3-state Potts model on the fcc lattice, with J₁, J₂, J₃ and J₅

The infinite fcc lattice consists of the integer points (x, y, z) with x + y + z even, with metric R² = x² + y² + z². Each site has one of 3 colours s, and H = Σ J δ(sᵢ, sⱼ), counting each pair once, with couplings labelled by symmetry class.

class | R² | example | pairs per site
1 | 2 | (0,0,0) to (1,1,0) | 6
2 | 4 | (0,0,0) to (2,0,0) | 3
3 | 6 | (0,0,0) to (2,1,1) | 12
5 | 10 | (0,0,0) to (3,1,0) | 12

Bound the ground-state energy per site, E₀, for (J₁, J₂, J₃, J₅) = (4, −1, −1, 1), (3, 1, 1, 1) and (4, 3, 1, −1).

With spatial averages P = ⟨δ(sᵢ, sⱼ)⟩, the energy per site is E = 6J₁P₁ + 3J₂P₂ + 12J₃P₃ + 12J₅P₅. An inequality that holds in every state of a small cluster can be averaged over all the cluster's symmetry images. That makes it a linear constraint on these moments in any configuration, periodic or not. Below, a, b, c, … are the values on a cluster's sites, in order, and brackets give the classes of their pairs. Each step adds a constraint that the last optimum violates, and minimizes E again. The steps were picked from a wider search, with the final certificate known.

For (4, −1, −1, 1), E = 24P₁ − 3P₂ − 12P₃ + 12P₅. Term by term, E ≥ −15 at the moments (P₁, P₂, P₃, P₅) = (0, 1, 1, 0).
On the triangle a (0,0,0), b (3,1,0), c (1,2,1) [ac, bc in class 3; ab in 5], weights 1, 1, −1 give ⟨Σ N²⟩ = 3 − 4P₃ + 2P₅ ≥ 1, or L₁ = 1 − 2P₃ + P₅ ≥ 0. Here N is the total weight of the sites of one colour, and 3 integers with a given sum have the least Σ N² when as equal as possible. It was −1 at the last optimum; now linear programming gives E ≥ −9 at (0, 1, 1/2, 0).
On the right triangle a (0,0,0), b (2,0,0), c (0,1,1) [ac in 1; ab in 2; bc in 3], weights 1, −1, 1 give ⟨Σ N²⟩ = 3 + 2P₁ − 2P₂ − 2P₃ ≥ 1, or L₂ = 1 + P₁ − P₂ − P₃ ≥ 0. It was −1/2; now E ≥ −15/2 at (0, 1/2, 1/2, 0).
On the regular tetrahedron a (0,0,0), b (1,1,0), c (1,0,1), d (0,1,1) [all pairs in class 1], unit weights give ⟨Σ N²⟩ = 4 + 12P₁ ≥ 4+1+1, or L₃ = −1 + 6P₁ ≥ 0. It was −1; now E ≥ −4 at (1/6, 2/3, 1/2, 0).
On the tetrahedron a (0,0,0), b (3,1,0), c (3,0,1), d (0,1,1) [ad, bc in 1; ab, ac, bd, cd in 5], unit weights give ⟨Σ N²⟩ = 4 + 4P₁ + 8P₅ ≥ 4+1+1, or L₄ = −1 + 2P₁ + 4P₅ ≥ 0. It was −2/3; now E ≥ −11/4 at (1/6, 7/12, 7/12, 1/6).
On the tetrahedron a (0,−1,−1), b (2,0,0), c (1,1,0), d (1,0,1) [bc, bd, cd in 1; ab, ac, ad in 3], weights −1, 1, 1, 1 give ⟨Σ N²⟩ = 4 + 6P₁ − 6P₃ ≥ 1+1, or L₅ = 1 + 3P₁ − 3P₃ ≥ 0. It was −1/4; now E ≥ −2 at (1/6, 2/3, 1/2, 1/6).
The certificate is E + 2 = 3L₂ + L₃ + 3L₄ + 3L₅, in which no term is negative. From above, a search of periodic cells suggests colour 1 where 2x + z ≡ 0 mod 4; colour 2 for 1; otherwise colour 3 (4-site cell). Per cell 4 of 24, 8 of 12, 24 of 48 and 8 of 48 pairs are alike, which matches the optimum, so E₀ = −2.
Relative to the ordering energy (a uniformly random configuration’s energy minus this one’s), 7 + 2 = 9, the gap went 144%, 78%, 61%, 22%, 8.3%, 0, and dropping one constraint reopens it to 11% (L₂), 11% (L₃), 22% (L₄) or 8.3% (L₅). For general couplings the multipliers are −3J₂ on L₂, J₁ + 2J₃ − J₅ on L₃, 3J₅ on L₄ and J₂ − 4J₃ on L₅. Varying J₂ alone, the proof holds for −4 ≤ J₂ ≤ 0. Below −4 the structure is beaten by colour 1 at (0,0,0); colour 2 at (1,1,0); otherwise colour 3, with periods (2,0,0), (0,2,0), (0,0,2) (4-site cell), with moments (1/6, 1, 1/6, 1/6).

For (3, 1, 1, 1), E = 18P₁ + 3P₂ + 12P₃ + 12P₅. With L₁ to L₅, E ≥ 5 at (1/6, 0, 0, 1/6).
On the tetrahedron a (1,−1,0), b (0,2,0), c (−1,0,1), d (2,1,1) [ac, ad, bc, bd in 3; ab, cd in 5], unit weights give ⟨Σ N²⟩ = 4 + 8P₃ + 4P₅ ≥ 4+1+1, or L₆ = −1 + 4P₃ + 2P₅ ≥ 0. It was −2/3; now E ≥ 7 at (1/6, 0, 1/6, 1/6).
On the square a (1,−1,0), b (0,0,0), c (2,0,0), d (1,1,0) [ab, ac, bd, cd in 1; ad, bc in 2], unit weights give ⟨Σ N²⟩ = 4 + 8P₁ + 4P₂ ≥ 4+1+1, or L₇ = −1 + 4P₁ + 2P₂ ≥ 0. It was −1/3; now E ≥ 15/2 at (1/6, 1/6, 1/6, 1/6).
On a (−2,0,0), b (0,0,0), c (1,1,0), d (1,0,1), e (0,1,1) [bc, bd, be, cd, ce, de in 1; ab in 2; ae in 3; ac, ad in 5], unit weights give ⟨Σ N²⟩ = 5 + 12P₁ + 2P₂ + 2P₃ + 4P₅ ≥ 4+4+1, or L₈ = −2 + 6P₁ + P₂ + P₃ + 2P₅ ≥ 0. It was −1/3; now E ≥ 59/7 at (11/42, 0, 4/21, 5/42).
On a (0,0,0), b (0,2,0), c (1,0,1), d (2,1,1), e (−1,1,2) [ac, cd in 1; ab in 2; ad, ae, bc, bd, be, ce in 3; de in 5], unit weights give ⟨Σ N²⟩ = 5 + 4P₁ + 2P₂ + 12P₃ + 2P₅ ≥ 4+4+1, or L₉ = −2 + 2P₁ + P₂ + 6P₃ + P₅ ≥ 0. It was −3/14; now E ≥ 17/2 at (1/6, 1/2, 1/6, 1/6).
On a (1,0,−1), b (1,−1,0), c (0,0,0), d (2,0,0), e (1,1,0), f (0,−1,1), g (1,0,1), k (0,1,1) [ab, ac, ad, ae, bc, bd, bf, bg, ce, cf, cg, ck, de, dg, eg, ek, fg, gk in 1; ag, be, cd, fk in 2; af, ak, bk, df, dk, ef in 3], unit weights give ⟨Σ N²⟩ = 8 + 36P₁ + 8P₂ + 12P₃ ≥ 9+9+4, or L₁₀ = −7 + 18P₁ + 4P₂ + 6P₃ ≥ 0. It was −1; now E ≥ 37/4 at (1/6, 3/4, 1/6, 1/6).
The certificate is E − 37/4 = (1/16)L₃ + (33/16)L₄ + (15/8)L₆ + (3/4)L₁₀. Take colour 1 at (0,0,0), (0,0,2); colour 2 at (1,1,0), (1,1,2), (1,0,3); otherwise colour 3, with periods (2,2,0), (2,0,2), (0,2,2) (8-site cell). Per cell 8 of 48, 18 of 24, 16 of 96 and 16 of 96 pairs are alike, which matches the optimum, so E₀ = 37/4.
Relative to the ordering energy, 15 − 37/4 = 23/4, the gap went 74%, 39%, 30%, 14%, 13%, 0, and dropping one constraint reopens it to 0.29% (L₃), 17% (L₄), 7.2% (L₆) or 13% (L₁₀). In this structure (1,0,3) and its periodic copies can each change at no cost, and no two share a term, so the residual entropy is at least (1/8) ln 2 per site.

For (4, 3, 1, −1), E = 24P₁ + 9P₂ + 12P₃ − 12P₅. With L₁ to L₁₀, E ≥ −5/2 at (3/8, 0, 1/24, 1).
On (0,0,0), (3,1,0), (0,2,0) [ac in 2; ab, bc in 5], weights 1, −1, 1 give ⟨Σ N²⟩ = 3 + 2P₂ − 4P₅ ≥ 1, or L₁₁ = 1 + P₂ − 2P₅ ≥ 0. It was −1; now E ≥ 1 at (1/6, 1, 0, 1).
On a (1,1,−2), b (0,0,0), c (2,0,0), d (0,2,0), e (2,2,0), f (1,0,1), g (0,1,1), k (2,1,1), l (1,2,1), with [ab] for δ(a, b), add these lines, whose means follow the arrows:
  4([fg] + [fk] + [gl] + [kl]) + 2([bf] + [bg] + [cf] + [ck] + [dg] + [dl] + [ek] + [el]) → 32P₁
  4([fl] + [gk]) + [bc] + [bd] + [ce] + [de] → 12P₂
  2([bk] + [bl] + [cg] + [cl] + [df] + [dk] + [ef] + [eg]) − 2([ab] + [ac] + [ad] + [ae]) → 8P₃
  −4([af] + [ag] + [ak] + [al]) → −16P₅
Over 3⁹ states the least sum is 4, so L₁₂ = −1 + 8P₁ + 3P₂ + 2P₃ − 4P₅ ≥ 0. It was −2/3; now E ≥ 3 at (1/6, 1, 0, 5/6).
On a (1,0,−1), b (1,−1,0), c (0,0,0), d (2,0,0), e (−1,1,0), f (1,1,0), g (0,2,0), k (−1,0,1), l (1,0,1), m (0,1,1), o (1,2,1), p (0,0,2), r (1,1,2) [ab, ac, ad, af, bc, bd, bl, ce, cf, ck, cl, cm, df, dl, eg, ek, em, fg, fl, fm, fo, gm, go, km, kp, lm, lp, lr, mo, mp, mr, or, pr in 1; al, bf, cd, cg, cp, ef, fr, kl, lo in 2; ae, ag, am, bk, bm, bp, co, cr, dm, do, dr, el, eo, ep, fk, fp, gk, gl, gr, kr, op in 3; ak, ao, be, br, dg, dp, er, gp, ko in a further class 4, with R² = 8; ap, ar, bg, bo, de, dk in 5], weights −1, −1, 2, −1, 2, 2, 2, 2, 2, 1, 2, 2, 2 give ⟨Σ N²⟩ = 40 + 138P₁ + 36P₂ + 66P₃ − 24P₅ ≥ 36+25+25, or L₁₃ = −23 + 69P₁ + 18P₂ + 33P₃ − 12P₅ ≥ 0. It was −7/2, but (11/45, 1, 0, 89/90) still reaches 3.
On a (1,0,−3), b (1,0,−1), c (1,−3,0), d (1,−1,0), e (−2,0,0), f (0,0,0), g (2,0,0), k (4,0,0), l (1,1,0), m (1,3,0), o (1,0,1), p (1,0,3), add:
  6([bd] + [bf] + [bg] + [bl] + [df] + [dg] + [do] + [fl] + [fo] + [gl] + [go] + [lo]) → 72P₁
  8([bo] + [dl] + [fg]) − 2([ab] + [cd] + [ef] + [gk] + [lm] + [op]) → 12P₂
  −3([ad] + [af] + [ag] + [al] + [bc] + [be] + [bk] + [bm] + [cf] + [cg] + [co] + [de] + [dk] + [dp] + [el] + [eo] + [fm] + [fp] + [gm] + [gp] + [kl] + [ko] + [lp] + [mo]) → −72P₅
Over 3¹² states the least sum is −18, so L₁₄ = 3 + 12P₁ + 2P₂ − 12P₅ ≥ 0. It was −59/15; now E ≥ 1054/277 at (377/1108, 75/277, 229/3324, 176/277).
On the tetrahedron a (0,0,0), b (3,1,0), c (0,2,0), d (1,1,2) [ac in 2; ad, cd in 3; bd in 4; ab, bc in 5], weights 1, −1, 1, 1 give ⟨Σ N²⟩ = 4 + 2P₂ + 4P₃ − 4P₅ − 2P₄ ≥ 1+1, or 1 + P₂ + 2P₃ − 2P₅ − P₄ ≥ 0. On a (1,0,−1), b (0,1,−1), c (2,0,0), d (0,2,0), e (2,2,0), f (1,0,1), g (0,1,1) [ab, ac, bd, cf, dg, fg in 1; af, bg, ce, de in 2; ad, ae, ag, bc, be, bf, cg, df, ef, eg in 3; cd in 4], unit weights give ⟨Σ N²⟩ = 7 + 12P₁ + 8P₂ + 20P₃ + 2P₄ ≥ 9+4+4, or −5 + 6P₁ + 4P₂ + 10P₃ + P₄ ≥ 0. Adding these two cancels P₄ and leaves L₁₅ = −4 + 6P₁ + 5P₂ + 12P₃ − 2P₅ ≥ 0. It was −581/554; now E ≥ 3091/732 at (1241/4392, 145/732, 895/4392, 69/122).
The certificate is E − 3091/732 = (82/61)L₁₂ + (14/183)L₁₃ + (93/244)L₁₄ + (69/122)L₁₅. Take colour 1 at (0,0,0), (−2,2,0), (1,3,0), (0,−1,1), (−1,0,1), (1,2,1), (0,2,2), (0,−1,3), (1,0,3), (0,2,4); colour 2 at (0,1,−1), (−2,0,0), (1,1,0), (0,4,0), (1,0,1), (0,3,1), (0,0,2), (0,3,3), (0,0,4), (0,1,5); otherwise colour 3, with periods (2,0,−2), (3,3,2), (3,−3,2) (30-site cell). Per cell 54 of 180, 12 of 90, 96 of 360 and 174 of 360 pairs are alike, and the moments are (3/10, 2/15, 4/15, 29/60), so 3091/732 ≤ E₀ ≤ 29/5. The gap, (82/61)·(2/5) + (14/183)·(31/10) + (93/244)·(16/15) + (69/122)·(7/10) = 5773/3660, comes from L₁₂ = 2/5, L₁₃ = 31/10, L₁₄ = 16/15 and L₁₅ = 7/10. The search did not close it.
Relative to the ordering energy, 11 − 29/5 = 26/5, the gap went 160%, 92%, 54%, 54%, 38%, 30%, and dropping one constraint widens it to 33% (L₁₂), 31% (L₁₃), 54% (L₁₄) or 38% (L₁₅). The simpler choice of colour 1 where 3x + 3y − z ≡ 0, 4 mod 12; colour 2 for 2, 8; otherwise colour 3 (6-site cell) has moments (1/3, 2/9, 1/6, 1/2), so the certificate's nonzero terms are L₁₂ = 2/3, L₁₃ = 7/2, L₁₄ = 13/9 and L₁₅ = 1/9, and it lies (82/61)·(2/3) + (14/183)·(7/2) + (93/244)·(13/9) + (69/122)·(1/9) = 1301/732 above the lower bound.

The searches whose results were kept took 5 s.